Carrying a lower bound's operators from one geometry to the next: two C–H σ bonds of oxirane with its C2–H6 and C2–H7 bonds stretched to 1.65 Å

Oxirane (C₂H₄O, SMILES C1CO1, with its heavy atoms numbered from the left), with its C2–H6 and C2–H7 bonds stretched from 1.08 to 1.65 Å. We keep 4 electrons in 4 atom-centred combinations of RHF/6-31G* orbitals, and freeze the other 20. They are 1 = sp(C2→H6), 2 = s(H6), 3 = sp(C2→H7), 4 = s(H7).

Let a_p and b_p remove an up and a down electron from orbital p, and E_pq = a_p†a_q + b_p†b_q. Then H = Σ h_pq E_pq + ½ Σ (pq|rs) (E_pq E_rs − δ_qr E_ps) is defined by these rounded integrals, with h_pq = h_qp and (pq|rs) = (qp|rs) = (rs|pq). Any others are set to zero. That can drop small repulsion integrals. With that and the rounding, this H is only a model of the active space. Energies are in millihartree.
h11 = −1683, h22 = −1302, h33 = −1683, h44 = −1302, h12 = −176, h13 = −155, h14 = −8, h23 = −8, h24 = −15, h34 = −176
(11|11) = 729, (11|22) = 376, (11|33) = 556, (11|44) = 275, (22|22) = 690, (22|33) = 275, (22|44) = 184, (33|33) = 729, (33|44) = 376, (44|44) = 690
(12|12) = 9, (13|13) = 46, (14|14) = 3, (23|23) = 3, (34|34) = 9
(11|12) = −6, (11|13) = 18, (11|14) = 13, (11|34) = −20, (22|13) = 10, (22|14) = 7, (22|23) = −14, (22|34) = −4, (33|12) = −20, (33|13) = 18, (33|23) = 13, (33|34) = −6, (44|12) = −4, (44|13) = 10, (44|14) = −14, (44|23) = 7
(13|14) = −4, (13|23) = −4

E₀ is the lowest energy of this finite-basis H for 4 electrons with total spin 0. ⟨H⟩ is linear in the moments γ_pq = ⟨E_pq⟩ and Γ(pq|rs) = ⟨E_pq E_rs⟩ − δ_qr γ_ps, the spin-free one- and two-electron reduced density matrices (RDMs). As H is real, we can take the state to be real, with γ_pq = γ_qp and Γ(pq|rs) = Γ(rs|pq) = Γ(qp|sr). Minimizing ⟨H⟩ over all values of the moments that meet a chosen set of necessary conditions is a semidefinite program, and gives a lower bound (the variational 2-RDM method, or bootstrap).

Our operators are the excitations E_pq, the triplet excitations M_pq = √6 b_p†a_q, the singlet pairs S_pq = b_q a_p + b_p a_q, the triplet pairs T_pq = √6 a_q a_p, the hole pairs S† and T†, and c_p = √2 a_p and c†. The square roots only clear fractions. Averaging a state over all directions of its spin leaves γ and Γ unchanged, so we always do so, for trial states too. Then γ and Γ determine the averages of our operators' products. Normal ordering gives
⟨M_pq†M_rs⟩ = 3δ_pr γ_qs − Γ(qp|rs) − 2Γ(qs|rp)
⟨S_pq†S_rs⟩ = Γ(pr|qs) + Γ(ps|qr)
For holes, add 2δ_pq w_rs + 2δ_rs w_pq − δ_ps w_rq − δ_rq w_ps to each Γ(pq|rs), where w = δ − γ.

The N-representability conditions that we impose are:
- Sum rules, two for the number of electrons and one for the total spin: Σ γ_pp = 4, Σ_r Γ(pq|rr) = 3γ_pq and Σ_r Γ(pr|rq) = 0.
- Box bounds: 0 ≤ γ_pp ≤ 2, 0 ≤ Γ(pp|qq) ≤ 4, and any other γ is within ±1 and Γ within ±2.
- ⟨A†A⟩ ≥ 0 for each single operator A above.
- The square O†O has ⟨O†O⟩ ≥ 0 for every real combination O of the operators in a chosen basis, so that their moment matrix ⟨A†B⟩ is positive semidefinite. It has a block for each type of operator, and the constant 1 counts as type E. Complete blocks give the P (S, T), Q (S†, T†) and G (E, M) conditions.

This H is small enough to diagonalize, so we do that first. To make a trial state, we take the main kets of the exact lowest state, and optimize and round their amplitudes. This trial state, which we don't normalize, gives an upper bound. In its kets, pq creates the singlet pair a_p†b_q† + a_q†b_p†, and pp creates a_p†b_p†.
ψ = 50|12 34⟩ + 36|11 34⟩ + 36|12 33⟩ + 31|12 44⟩ + 31|22 34⟩ + 26|11 44⟩ + 26|22 33⟩ + 23|11 33⟩ + 16|22 44⟩ − 10|11 24⟩ − 10|24 33⟩ − 6|11 23⟩ + 6|14 22⟩ − 6|14 33⟩ + 6|23 44⟩ + 4|13 22⟩ + 4|13 44⟩
Its energy is U ≈ −4495.322, and its correlation energy, counted from the determinant of its most occupied natural orbitals, is 67. The orbitals hold 1.04, 0.96, 1.04 and 0.96 electrons. By the gap we mean U minus the lower bound, and by a gain or loss a rise or fall of the lower bound. We also solve with complete blocks beforehand, and use that bound and E₀ to judge our progress and decide when to stop.

We start with the operators that act only within orbitals {1, 2}:
Block E: 1, E11, E12, E21, E22
Block M: M11, M12, M21, M22
Block S: S11, S12, S22
Block S†: S11†, S12†, S22†
Block T: T12
Block T†: T12†
Block c: c1, c2
Block c†: c1†, c2†
The bound is then −5623.

At each step we look for single operators or small groups that would rule out the current minimizer, and shortlist them, mainly by cheap estimates that use ψ. We try each candidate by solving again, and keep the one that raises the bound most per operator. Those that we show or work through are picked afterwards: the winner, and a sample that favours large gains and violations. Choices are made before rounding, and ties or very near ties are broken arbitrarily. Gains, losses and computed bounds follow from the rounded gaps, so a very small gain or loss shows as zero. Moments, matrix entries, weights and other diagnostics are each rounded from unrounded values, so they can disagree in the last digits, or show as zero when small. Numbers are computed in floating point unless they are called proved. Proved bounds are rounded outwards, and the windows between them come from the printed numbers, as do percentages. By the minimizer we mean the optimal moments, taken near their analytic centre if they aren't unique.

In tables, O combines the new operators, and perhaps some already in the basis, so that its square has a negative average at the minimizer.

Steps 1 to 18, showing only what we keep:
step | gap | add | O | ⟨O†O⟩ | in ψ | gain
1 | 1128 | E33 | E33 − 0.7 E22 − 0.5 E12 | −2.4 | 0.34 | 184
2 | 944 | S33 | S33 + 0.7 S11 − 0.7 S12 | −11 | 0.9 | 113
3 | 831 | E13, E14 | E13 − 0.9 E14 − 0.7 E22 | −9.3 | 0.51 | 222
4 | 609 | S23 | S23 + S33 | −7.9 | 1.4 | 148
5 | 461 | S13 | S13 − 0.9 S12 | −3.3 | 1.5 | 104
6 | 357 | E34 | E33 − 0.9 E34 | −2.6 | 0.21 | 60
7 | 297.2 | E43 | E11 − E34 − E43 | −4.8 | 1.5 | 92.9
8 | 204.3 | E31 | E14 − 0.9 E31 | −2.8 | 0.88 | 66.5
9 | 137.8 | E41 | E14 + E41 | −3.3 | 1.0 | 56.9
10 | 80.9 | E42 | E42 + 0.7 E43 − 0.7 | −1.6 | 0.91 | 25.3
11 | 55.6 | M32 | M21 + 0.7 M11 + 0.6 M32 | −0.74 | 0.34 | 9.5
12 | 46.1 | S34, S44 | S44 + 0.9 S33 − 0.7 S34 | −1.6 | 0.46 | 29.0
13 | 17.09 | E24 | E22 − E24 − 0.9 E14 − 0.7 E21 − 0.4 E34 | −0.48 | 0.21 | 2.46
14 | 14.63 | E32 | E31 − 0.9 E32 + 0.7 E41 + 0.5 E14 | −0.45 | 0.31 | 2.00
15 | 12.63 | E23 | E23 − 0.6 E24 + 0.6 E31 + 0.5 E41 + 0.4 E13 − 0.3 E21 | −0.10 | 0.10 | 1.97
16 | 10.66 | M13 | M11 − 0.7 M12 + 0.5 M22 − 0.2 M13 | −0.069 | 0.018 | 2.06
17 | 8.60 | S33†, S34†, S44† | S34† + 0.8 S44† + 0.7 S33† | −0.18 | 0.008 | 3.93
18 | 4.67 | M34 | M12 + 0.6 M22 + 0.3 M32 + 0.3 M34 | −0.073 | 0.069 | 0.66

With 22 operators added, the gap is 4.01. We stop here, and accept this gap against the 1.448 that complete blocks would leave. We try removing each operator in turn, and drop T12, T12†, c1, c2, c1† and c2†, which add little. The gap is then 4.01.

The dual solution is a certificate: it writes ⟨H⟩ as the bound plus nonnegative terms, such as weighted squares. A term's slack is its value in ψ, so the slacks add up to the gap and show where the bound, or ψ, falls short. In a tight certificate, an operator's square can therefore have a large weight only if the operator nearly annihilates ψ. A certificate's split into squares isn't unique, so squares that we quote in different places can come from different splits.

The sum-of-squares certificate for the conditions that we chose, rounded to rational numbers and verified in exact arithmetic, proves E₀ ≥ −4499.34. These are some of its main squares:
weight | operator | slack
471 | E22 + 0.58 E11 + 0.31 E33 − 1.91 + … | 0.35
267 | E33 + 0.56 E11 − 0.33 E34 − 1.56 + … | 0.86
146 | E11 − 0.36 E12 + 0.3 E21 − 0.92 + … | 0.44
56 | M22 + 0.76 M11 + 0.25 M12 + 0.21 M32 + … | 0.62
The sum E11 + E22 counts the electrons in sp(C2→H6) and s(H6) together, and that number fluctuates much less than its parts: its variance is 0.034 in ψ, against 0.31 for E22 alone.
The operator E33 − E34 takes an electron from the antibonding combination of sp(C2→H7) and s(H7), φ3 − φ4 (where φ_p is orbital p), which holds only 0.09 electrons. So its square averages to only 0.23 in ψ, against 1.4 for E33 alone.
The operator E11 − E12 takes an electron from the antibonding combination of sp(C2→H6) and s(H6), φ1 − φ2, which holds only 0.09 electrons. So its square averages to only 0.23 in ψ, against 1.4 for E11 alone.

With the trial state, we have proved −4499.34 ≤ E₀ ≤ −4495.32, a window of 4.02, or 6.0% of ψ's correlation energy. Our earlier diagonalization gave E₀ ≈ −4495.57, so the lower bound is off by 3.77 and the upper by 0.25.

The next geometry: 4 electrons in 4 orbitals of oxirane with its C2–H6 and C2–H7 bonds stretched to 1.95 Å. The orbitals are now 1 = p(C2), 2 = s(H6), 3 = sp(C2), 4 = s(H7). We number each geometry's orbitals to match the last as well as we can, by their names, integrals and mean-field density, and carry each operator over by those numbers. H now has these integrals:
h11 = −1432, h22 = −1211, h33 = −1780, h44 = −1211, h12 = 77, h14 = −77, h23 = −94, h24 = −15, h34 = −94
(11|11) = 617, (11|22) = 280, (11|33) = 575, (11|44) = 280, (22|22) = 639, (22|33) = 296, (22|44) = 162, (33|33) = 696, (33|44) = 296, (44|44) = 639
(12|12) = 6, (13|13) = 93, (14|14) = 6, (23|23) = 4, (34|34) = 4
(11|12) = 17, (11|14) = −17, (11|23) = −3, (11|24) = 4, (11|34) = −3, (22|12) = −4, (22|13) = −45, (22|14) = −6, (22|23) = −10, (22|24) = 2, (33|12) = 10, (33|14) = −10, (33|23) = −10, (33|24) = 4, (33|34) = −10, (44|12) = 6, (44|13) = 45, (44|14) = 4, (44|24) = 2, (44|34) = −10
(12|13) = 9, (12|23) = −3, (13|14) = 9, (14|34) = 3

As before, we first diagonalize H, solve with complete blocks, and make a trial state:
ψ = 50|24 33⟩ + 47|12 34⟩ + 29|12 33⟩ − 29|14 33⟩ − 26|22 34⟩ − 26|23 44⟩ + 23|13 24⟩ − 17|11 33⟩ − 16|11 23⟩ − 16|11 34⟩ − 16|22 33⟩ − 16|33 44⟩ − 14|11 24⟩ + 14|12 44⟩ − 14|14 22⟩ − 12|22 44⟩ − 11|13 22⟩ + 11|13 44⟩ − 5|11 22⟩ − 5|11 44⟩
Its energy is U ≈ −4193.376, and its correlation energy, counted from the determinant of its most occupied natural orbitals, is 85. The orbitals hold 0.69, 0.97, 1.36 and 0.97 electrons, each rounded separately.

With the same 37 operators, the bound is −4208.99 and the gap is 15.61. This is what removing some of them would lose, for the last H and for this one:
operator | loss before | loss now
E13 | 11.27 | 2.87
E14 | 5.45 | 58.7
E23 | 0.60 | 5.12
E31 | 10.59 | 39.8
E33 | 97.5 | 68.4
E43 | 10.55 | 8.18
M34 | 0.66 | 0.24
S34 | 4.00 | 5.30
S33† | 2.46 | 3.57
S34† | 3.82 | 3.72

Step 1. The gap is 15.61. We try 22 candidates, and show 11.
Slack in each block or other part of the certificate, leaving out any that rounds to zero: E 10.6, M 0.6, S 3.9, S† 0.5.
Terms with most slack, taking at most one from each block: the square of E11 − 0.47 E14 − 0.43 E31 − 1.29 + … with weight 101 has 4.0; the square of S34 − 0.76 S33 − 0.67 S44 + 0.53 S23 + … with weight 16 has 2.5.
(a) The minimizer has Γ(14|14) = 0.03 (0.11 in ψ; coefficient 6 in ⟨H⟩, counting every term with this moment), Γ(14|44) = 0.290 (0.264 in ψ; coefficient 8 in ⟨H⟩), Γ(11|14) = 0.218 (0.192 in ψ; coefficient −34 in ⟨H⟩), Γ(11|11) = 0.15, Γ(11|44) = 0.59, Γ(14|41) = 0.20 and Γ(44|44) = 0.20. For O = S14 − S44 − 0.9 S11,
⟨O†O⟩ = [Γ(11|44) + Γ(14|41)] + 2Γ(44|44) + 1.62Γ(11|11) − 4Γ(14|44) − 3.6Γ(11|14) + 3.6Γ(14|14) = 0.79 + 0.40 + 0.24 − 1.16 − 0.78 + 0.11 = −0.40, against 0.087 in ψ.
Adding S14 gains 3.83.
(b) The minimizer has γ22 = 0.979 (0.972 in ψ) and Γ(24|42) = −0.33 (−0.23 in ψ; coefficient 0 in ⟨H⟩). For A = S22†, B = S12†, C = S24† and D = S11†,
⟨A†A⟩ = 4 − 4γ22 + 2Γ(22|22) = 0.540
⟨A†B⟩ = −2γ12 + 2Γ(12|22) = 0.6433, ⟨B†B⟩ = 2 − γ11 − γ22 + Γ(11|22) + Γ(12|21) = 1.119
⟨A†C⟩ = −2γ24 + 2Γ(22|24) = 0.252, ⟨B†C⟩ = −γ14 + Γ(12|24) + Γ(14|22) = −0.117, ⟨C†C⟩ = 2 − γ22 − γ44 + Γ(22|44) + Γ(24|42) = 0.629
⟨A†D⟩ = 2Γ(12|12) = 0.229, ⟨B†D⟩ = −2γ12 + 2Γ(11|12) = 0.767, ⟨C†D⟩ = 2Γ(12|14) = −0.230, ⟨D†D⟩ = 4 − 4γ11 + 2Γ(11|11) = 1.40
So O = A − 0.7B − 0.5C + 0.16D has ⟨O†O⟩ = −0.015, against 0.037 in ψ.
Adding S24† gains 0.28.
Gains from other candidates: M14 → 0.85; M14, M41 and M44 → 8.17; M23 → 3.51; M31 → 3.06; M43 → 1.13; S13†, S14† and S23† → 6.82; S14† → 2.18; T12 and T23 → 0.93; T14† and T34† → 0.93.
We keep S14, which takes a singlet pair from p(C2) and s(H7). To see why S11 and S14 go together, note that S11|11 23⟩ = −2 S14|12 34⟩. These kets have amplitudes −16 and 47 in ψ, so they cancel in S11 − 0.68 S14. Its square averages to 0.14 in ψ, against 0.33 for S11 alone. The new certificate has S14 in the square of S11 − 0.79 S14 + 0.55 S44 − 0.09 S13 + …, with weight 24, and its cross terms with S14 supply 3.6 of the coefficient 18 of Γ(13|41) in ⟨H⟩.

Step 2. The gap is 11.78. We try 22 candidates, and show 9.
(a) The minimizer has Γ(12|14) = −0.139 (−0.173 in ψ; coefficient 0 in ⟨H⟩) and Γ(34|43) = −0.09 (−0.16 in ψ; coefficient 4 in ⟨H⟩). For A = M34, B = M21, C = M11 and D = M14,
⟨A†A⟩ = 3γ44 − 2Γ(33|44) − Γ(34|43) = 0.573
⟨A†B⟩ = −Γ(12|34) − 2Γ(14|32) = −0.457, ⟨B†B⟩ = 3γ11 − 2Γ(11|22) − Γ(12|21) = 0.722
⟨A†C⟩ = −Γ(11|34) − 2Γ(13|41) = −0.036, ⟨B†C⟩ = −3Γ(11|12) = 0.585, ⟨C†C⟩ = 3γ11 − 3Γ(11|11) = 1.682
⟨A†D⟩ = −2Γ(13|44) − Γ(14|43) = −0.411, ⟨B†D⟩ = −3Γ(12|14) = 0.418, ⟨C†D⟩ = 3γ14 − 3Γ(11|14) = 1.251, ⟨D†D⟩ = 3γ44 − 2Γ(11|44) − Γ(14|41) = 1.59
So O = A + 0.8B − 0.7C + 0.6D has ⟨O†O⟩ = −0.047, against 0.27 in ψ.
Adding M14 gains 1.52.
(b) The minimizer has Γ(11|22) = 0.589 (0.556 in ψ) and Γ(12|23) = −0.64 (−0.60 in ψ; coefficient −6 in ⟨H⟩). For A = M21, B = M22 and C = M23,
⟨A†A⟩ = 3γ11 − 2Γ(11|22) − Γ(12|21) = 0.72
⟨A†B⟩ = 3γ12 − 3Γ(12|22) = −0.99, ⟨B†B⟩ = 3γ22 − 3Γ(22|22) = 2.27
⟨A†C⟩ = 3γ13 − Γ(12|23) − 2Γ(13|22) = 0.41, ⟨B†C⟩ = 3γ23 − 3Γ(22|23) = 0.92, ⟨C†C⟩ = 3γ33 − 2Γ(22|33) − Γ(23|32) = 1.72
So O = A + 0.6B − 0.5C has ⟨O†O⟩ = −0.18, against 0.010 in ψ.
Adding M23 gains 4.11.
Gains from other candidates: M31 → 1.27; M31, M41 and M44 → 5.52; M42 → 0.07; S24 → 3.42; S14† → 1.50; T12 and T23 → 1.33; T12† and T23† → 0.88.
We keep M23, which moves an electron from sp(C2) to s(H6) and flips its spin. The new certificate has M23 in the square of M21 + 0.81 M22 − 0.46 M23 + 0.36 M32 + …, with weight 26, and its cross terms with M23 supply −57 of the coefficient −188 of γ23 in ⟨H⟩.

Step 3. The gap is 7.67. We try 23 candidates, and show 8.
Terms with most slack: the square of S34 − 0.71 S13 − 0.5 S33 − 0.47 S44 + … with weight 15 has 1.8; the square of E22 + 0.98 E33 + 0.83 E11 − 2.73 + … with weight 206 has 1.8.
The off-diagonal moments that lower the minimizer's energy most, relative to ψ, are γ14 = 0.592 (0.584 in ψ; coefficient −154 in ⟨H⟩), Γ(13|44) = −0.133 (−0.124 in ψ; coefficient 90 in ⟨H⟩) and Γ(14|33) = 0.80 (0.77 in ψ; coefficient −20 in ⟨H⟩).
add | O | ⟨O†O⟩ | in ψ | gain
M42 | M21 + 0.8 M12 − 0.5 M32 + 0.5 M42 − 0.4 M23 + 0.3 M34 | −0.051 | 0.11 | 0.25
M43 | M21 − 0.9 M32 − 0.6 M23 + 0.5 M12 + 0.4 M43 + 0.2 M13 | −0.059 | 0.11 | 0.28
S24 | S14 − S34 + 0.7 S33 + 0.6 S24 − 0.4 S23 | −0.19 | 0.10 | 1.72
S13† | S33† − 0.6 S22† − 0.4 S13† + 0.26 S11† − 0.2 S44† | −0.012 | 0.010 | 0.21
S14† | S33† + 0.5 S11† + 0.5 S14† − 0.5 S22† | −0.11 | 0.030 | 1.74
T12, T13, T23 | T12 + 0.4 T23 − 0.1 T13 | −0.0056 | 0.0057 | 0.01
T13, T14, T34 | T14 + 0.7 T34 + 0.2 T13 | −0.012 | 0.025 | 0.06
T12†, T23†, T24† | T23† + 0.7 T12† − 0.2 T24† | −0.012 | 0.025 | 0.06
We keep S14†, which puts a singlet pair into p(C2) and s(H7). The new certificate has S14† in the square of S44† + 0.67 S14† + 0.67 S33† + 0.41 S11† + …, with weight 15, and its cross terms with S14† supply −58 of the coefficient −154 of γ14 in ⟨H⟩.

With 3 operators added, the gap is 5.93. We stop here, and accept this gap against the 2.289 that complete blocks would leave. We try removing each operator in turn, and drop M11, M13 and M34, which add little. The gap is then 6.21.

The sum-of-squares certificate for the conditions that we chose, rounded to rational numbers and verified in exact arithmetic, proves E₀ ≥ −4199.59. These are some of its main squares:
weight | operator | slack
443 | E22 + 0.52 E33 + 0.51 E11 − 2.02 + … | 0.7
177 | E33 + 0.91 E11 − 0.23 E34 − 1.89 + … | 1.2
31 | M32 + 0.73 M22 − 0.5 M12 + 0.28 M21 + … | 0.3
29 | M21 + 0.62 M22 − 0.49 M23 + … | 0.3
Note that M32|22 34⟩ = M22|24 33⟩. These kets have amplitudes −26 and 50 in ψ, so they cancel in M32 + 0.52 M22. Its square averages to 0.39 in ψ, against 0.65 for M32 alone.

With the trial state, we have proved −4199.59 ≤ E₀ ≤ −4193.37, a window of 6.22, or 7.3% of ψ's correlation energy. Our earlier diagonalization gave E₀ ≈ −4193.45, so the lower bound is off by 6.14 and the upper by 0.08.

The next geometry: 4 electrons in 4 orbitals of oxirane with its C2–H6 and C2–H7 bonds stretched to 2.30 Å. H now has these integrals:
h11 = −1332, h22 = −1115, h33 = −1691, h44 = −1115, h12 = 47, h14 = −47, h23 = −62, h24 = −11, h34 = −62
(11|11) = 592, (11|22) = 242, (11|33) = 557, (11|44) = 242, (22|22) = 614, (22|33) = 255, (22|44) = 140, (33|33) = 668, (33|44) = 255, (44|44) = 614
(12|12) = 5, (13|13) = 94, (14|14) = 5, (23|23) = 3, (34|34) = 3
(11|12) = 16, (11|14) = −16, (11|23) = −2, (11|24) = 2, (11|34) = −2, (22|13) = −37, (22|14) = −2, (22|23) = −10, (22|24) = 5, (33|12) = 10, (33|14) = −10, (33|23) = −8, (33|24) = 2, (33|34) = −8, (44|12) = 2, (44|13) = 37, (44|24) = 5, (44|34) = −10
(12|13) = 6, (12|23) = −2, (13|14) = 6, (14|34) = 2

As before, we first diagonalize H, solve with complete blocks, and make a trial state:
ψ = 100|24 33⟩ + 42|12 34⟩ + 28|12 33⟩ − 28|14 33⟩ − 28|22 34⟩ − 28|23 44⟩ + 21|13 24⟩ − 18|11 24⟩ − 15|22 33⟩ − 15|33 44⟩ − 11|11 33⟩ − 10|11 23⟩ − 10|11 34⟩ + 9|12 44⟩ − 9|14 22⟩ − 8|13 22⟩ + 8|13 44⟩ − 8|22 44⟩
Its energy is U ≈ −3885.662, and its correlation energy, counted from the determinant of its most occupied natural orbitals, is 129. The orbitals hold 0.34, 1.00, 1.67 and 1.00 electrons, each rounded separately.

With the same 37 operators, the bound is −3890.57 and the gap is 4.91. This is what removing some of them would lose, for the last H and for this one:
operator | loss before | loss now
E14 | 3.71 | 1.79
E43 | 3.56 | 1.62
M12 | 3.48 | 0.58
M23 | 4.55 | 0.76
S33 | 2.02 | 1.27
S11† | 3.48 | 4.53
S12† | 2.04 | 1.37

We add nothing here, and accept this gap against the 2.896 that complete blocks would leave. We try removing each operator in turn, and drop S22 and S23, which add little. The gap is then 5.07.

The sum-of-squares certificate for the conditions that we chose, rounded to rational numbers and verified in exact arithmetic, proves E₀ ≥ −3890.74. These are some of its main squares:
weight | operator | slack
409 | E22 + 0.44 E11 + 0.44 E33 − 1.88 + … | 1.3
201 | E11 + 0.96 E33 − 0.17 E14 − 1.92 + … | 0.8
23 | E32 + 0.48 E21 + 0.47 E12 + 0.31 E42 + … | 0.4
12 | M21 + 0.87 M32 + 0.6 M22 − 0.28 M23 + … | 1.1
Note that E32|12 34⟩ = −E12|24 33⟩ and E32|13 24⟩ = −E12|24 33⟩. In ψ, |12 34⟩, |13 24⟩ and |24 33⟩ have amplitudes 42, 21 and 100, so they cancel in E32 + 0.63 E12. Its square averages to 0.22 in ψ, against 0.43 for E32 alone.

With the trial state, we have proved −3890.74 ≤ E₀ ≤ −3885.66, a window of 5.08, or 3.9% of ψ's correlation energy. Our earlier diagonalization gave E₀ ≈ −3886.01, so the lower bound is off by 4.73 and the upper by 0.35.

Here is a summary, with the gap that each H has if we give it the final basis, or complete blocks:
C2–H6 in Å | gap at first | added | dropped | kept | gap then | with the final basis | with complete blocks
1.65 | 1128 | 22 | 6 | 37 | 4.01 | 7.16 | 1.448
1.95 | 15.61 | 3 | 3 | 37 | 6.21 | 6.64 | 2.289
2.3 | 4.91 | 0 | 2 | 35 | 5.07 | 5.07 | 2.896